Five protons and five neutrons in the 0g9/2 shell with an attraction in J = 6 pairs alone: bounds on the lowest I = 6, T = 0 level

Five protons and five neutrons occupy one j = 9/2 orbit, a finite basis of 20 states. In MeV,
H = −n₆,
where n_J counts the pairs of angular momentum J = 0, …, 9 (isospin 1 for even J, 0 for odd). The lowest level thus has as many J = 6 pairs as its quantum numbers permit. Bound E, the lowest of the 80 levels with total spin I = 6 and isospin T = 0.

Bounds are rounded outwards (lower ones down, upper ones up), and the certificate's collected terms down. Gaps and percentages come from the printed numbers.

⟨H⟩ depends only on the mean n_J ≥ 0, so minimizing it under any conditions that every state obeys bounds E from below. There are 10·9/2 = 45 pairs, so E ≥ 45·(−1) = −45. Written as a sum over pairs, T² fixes Y = n₀ + n₂ + n₄ + n₆ + n₈ at T(T + 1)/2 + 3·10·8/8 = 30. Likewise I² fixes X = 2 n₁ + 6 n₂ + 12 n₃ + 20 n₄ + 30 n₅ + 42 n₆ + 56 n₇ + 72 n₈ + 90 n₉ at I(I + 1) + 10·8·j(j + 1) = 42 + 1980 = 2022. These sum rules give −30.00, at n₅ = 3, n₆ = 30 and n₇ = 12.

The square of the rank-k multipole operator (k = 2, …, 9) can't be negative. Recoupled into pairs, it is G_k = 10 + 2 Σ R_k(J) n_J ≥ 0, with R_k(J) = −10(−1)^J{9/2 9/2 J; 9/2 9/2 k} (a 6j symbol). The isovector one (k ≥ 1) is G′_k = 30 + 2 (Σ_(J even) − 3 Σ_(J odd)) R_k(J) n_J ≥ 0. The SO(5) quasi-spin Casimir gives n₀ = [(10 − v)(16 − v)/4 + t(t + 1)]/10 at seniority v and reduced isospin t. State counting allows (v, t) = (4, 1), (6, 2), (6, 0), (8, 1) and (10, 0), with n₀ = 2, 8/5, 1, 3/5 and 0, so n₀ ≤ 2.

Of these 18 inequalities the minimum violates six. Each step imposes the violated one that raises the bound most. Only the closest runners-up are named, and bounds come from the unrounded minima.
1. G₆ = 10 + (858 n₀ + 130 n₁ − 416 n₂ − 160 n₃ + 328 n₄ + 104 n₅ − 365 n₆ + 247 n₇ − 75 n₈ + 9 n₉)/429 is −7.89 there. Imposing G₆ ≥ 0 gives E ≥ −27.41, at n₀ ≈ 2.59, n₆ ≈ 27.41, n₇ ≈ 14.09 and n₉ ≈ 0.909. In its place, G₂ (which was −32) would give no gain, G₇ (which was −2.1) would give no gain and G′₅ (which was −1.7) would give no gain.
2. G₇ = 10 − (43758 n₀ − 5746 n₁ − 21216 n₂ + 11424 n₃ + 11288 n₄ − 19176 n₅ + 12597 n₆ − 4603 n₇ + 927 n₈ − 81 n₉)/21879 is −8.0 there. Imposing G₇ ≥ 0 gives E ≥ −23.26, at n₄ ≈ 3.69, n₅ ≈ 3.40, n₆ ≈ 23.26, n₇ ≈ 11.60 and n₈ ≈ 3.05. In its place, G₂ (which was −24) would give −25.98, G′₆ (which was −13) would give −26.31 and G′₅ (which was −19) would give −26.49.
3. G₂ = 10 + (66 n₀ + 58 n₁ + 43 n₂ + 23 n₃ + n₄ − 19 n₅ − 32 n₆ − 32 n₇ − 12 n₈ + 36 n₉)/33 is −26.8 there. Imposing G₂ ≥ 0 gives E ≥ −20.20, at n₀ ≈ 3.635, n₂ ≈ 1.551, n₅ ≈ 8.633, n₆ ≈ 20.198, n₈ ≈ 4.616 and n₉ ≈ 6.367. In its place, G′₆ (which was −10) would give −22.30.
4. G′₇ = 30 − (43758 n₀ + 17238 n₁ − 21216 n₂ − 34272 n₃ + 11288 n₄ + 57528 n₅ + 12597 n₆ + 13809 n₇ + 927 n₈ + 243 n₉)/21879 is −10.4 there. Imposing G′₇ ≥ 0 gives E ≥ −20.10, at n₀ ≈ 0.219, n₁ ≈ 0.0975, n₂ ≈ 1.35, n₄ ≈ 8.34, n₅ ≈ 5.64, n₆ ≈ 20.09 and n₉ ≈ 9.27. In its place, G₅ (which was −9.8) would give −20.13.
5. G′₁ = 30 − (198 n₀ − 570 n₁ + 174 n₂ − 450 n₃ + 118 n₄ − 234 n₅ + 30 n₆ + 78 n₇ − 90 n₈ + 486 n₉)/99 is −20 there. Imposing G′₁ ≥ 0 gives E ≥ −19.87, at n₀ ≈ 0.0558, n₁ ≈ 1.90, n₂ ≈ 0.466, n₄ ≈ 7.39, n₅ ≈ 5.10, n₆ ≈ 19.86, n₈ ≈ 2.23 and n₉ ≈ 8.00. In its place, G′₂ (which was −8.1) would give −20.01.
6. G′₂ = 30 + (66 n₀ − 174 n₁ + 43 n₂ − 69 n₃ + n₄ + 57 n₅ − 32 n₆ + 96 n₇ − 12 n₈ − 108 n₉)/33 is −16.5 there. Imposing G′₂ ≥ 0 gives E ≥ −19.76, at n₀ ≈ 1.53, n₁ ≈ 1.32, n₂ ≈ 1.64, n₄ ≈ 3.92, n₅ ≈ 4.78, n₆ ≈ 19.76, n₇ ≈ 2.07, n₈ ≈ 3.15 and n₉ ≈ 6.83. In its place, G₅ (which was −0.28) would give −19.85.
7. G₅ = 10 − (858 n₀ + 338 n₁ − 247 n₂ − 387 n₃ − 17 n₄ + 339 n₅ + 104 n₆ − 376 n₇ + 204 n₈ − 36 n₉)/429 is −0.68 there. Imposing G₅ ≥ 0 gives E ≥ −19.71, at n₀ ≈ 1.456, n₁ ≈ 1.437, n₂ ≈ 1.709, n₄ ≈ 3.961, n₅ ≈ 4.415, n₆ ≈ 19.704, n₇ ≈ 2.409, n₈ ≈ 3.169 and n₉ ≈ 6.739.
Now all 18 hold, and G′₇ is no longer tight. For a certificate, subtract the conditions with rounded multipliers, collect terms, and give all 45 pairs the lowest coefficient:
H ≥ H − 0.5646 G₆ − 0.5289 G₇ − 0.1955 G₂ − 0.0236 G′₁ − 0.008153 G′₂ − 0.07827 G₅ − 0.4235 (Y − 30) − 0.006747 (X − 2022)
≥ 11.7221 − 0.6985 n₀ − 0.6984 n₁ − 0.6984 n₂ + 0.1086 n₃ − 0.6984 n₄ − 0.6983 n₅ − 0.6984 n₆ − 0.6984 n₇ − 0.6984 n₈ − 0.6984 n₉
≥ 11.7221 − 45·0.6985 ≥ −19.72. The unrounded certificate, which isn't printed, proves the stronger −19.71.
Leaving out one group at a time, the linear program falls to −27.40 without the even-rank G_k, to −21.16 without the odd-rank G_k and to −20.13 without the G′_k, and can spare seniority.

Trial states in this sector bound E from above. One of greatest G₂, with n_J ≈ 1.22, 1.27, 5.87, 2.09, 6.22, 2.29, 6.28, 2.59, 10.40, 6.75, gives E ≤ −6.28. The best I = 6, T = 0 vector in 2,546 determinants (0.2 s), with n_J ≈ 1.16, 0.96, 3.46, 1.37, 4.73, 2.73, 14.06, 4.52, 6.59, 5.42, gives E ≤ −14.06. The best vector's excess of 5.66 MeV over −19.72 comes from the certificate's terms (multiplier times value in the unrounded state), led by 0.5289·3.13 for G₇ (29%), 0.5646·2.61 for G₆ (26%), 0.8071·1.37 for n₃ (20%), 0.1955·3.52 for G₂ (12%) and 0.07827·6.07 for G₅ (8%).

For O of the form a†a†a† (T1) or a†a†a (T2), the three-body terms of O†O + OO† ≥ 0 cancel, which leaves 49 matrix conditions on the n_J, of size ≤ 10. Step 7 violates 29, above all T2 at rank 13/2 and isospin 1/2. That one implies −2 n₀ − 6 n₁ + 46 n₂ + 43 n₃ + 23 n₄ − 12 n₅ − 30 n₆ + 44 n₇ − n₈ + 17 n₉ ≥ 0, where step 7 has −269, and this cut alone gives −19.10. With all 49, a minimum (uncertified) has n_J ≈ 1.55, 1.22, 3.24, 0.94, 3.90, 2.56, 15.53, 4.68, 5.78, 5.59.
conditions | E ≥ | gap | time
sum rules | −30.00 | 296% | <1 ms
linear program | −19.71 | 105% | 3 ms
+ T1 | −17.06 | 56% | 30 ms
+ T2 | −15.53 | 27% | 90 ms
Gaps to the upper bound are shares of the 5.39 MeV of binding below −8.67, the mean energy of all T = 0 states. So −15.53 ≤ E ≤ −14.06 MeV, with the lower bound from the T2 row, whose own certificate isn't printed.

Adding ⟨H⟩ ≤ −14.06 and extremizing each n_J encloses its mean in the true lowest state.
J | linear program | + T1, T2
0 | 0.00 to 2.00 | 0.30 to 2.00
1 | 0.00 to 5.01 | 0.21 to 2.56
2 | 0.00 to 6.40 | 2.56 to 4.18
3 | 0.00 to 5.53 | 0.53 to 2.66
4 | 0.00 to 11.41 | 2.90 to 7.32
5 | 0.00 to 8.28 | 1.61 to 4.52
6 | 14.06 to 19.71 | 14.06 to 15.53
7 | 0.00 to 9.87 | 2.58 to 6.30
8 | 3.16 to 13.23 | 5.47 to 8.33
9 | 1.66 to 7.85 | 4.18 to 6.20
An average state of this isospin has n₆ = 26/3, so the lowest one has at least 1.6 times as many J = 6 pairs.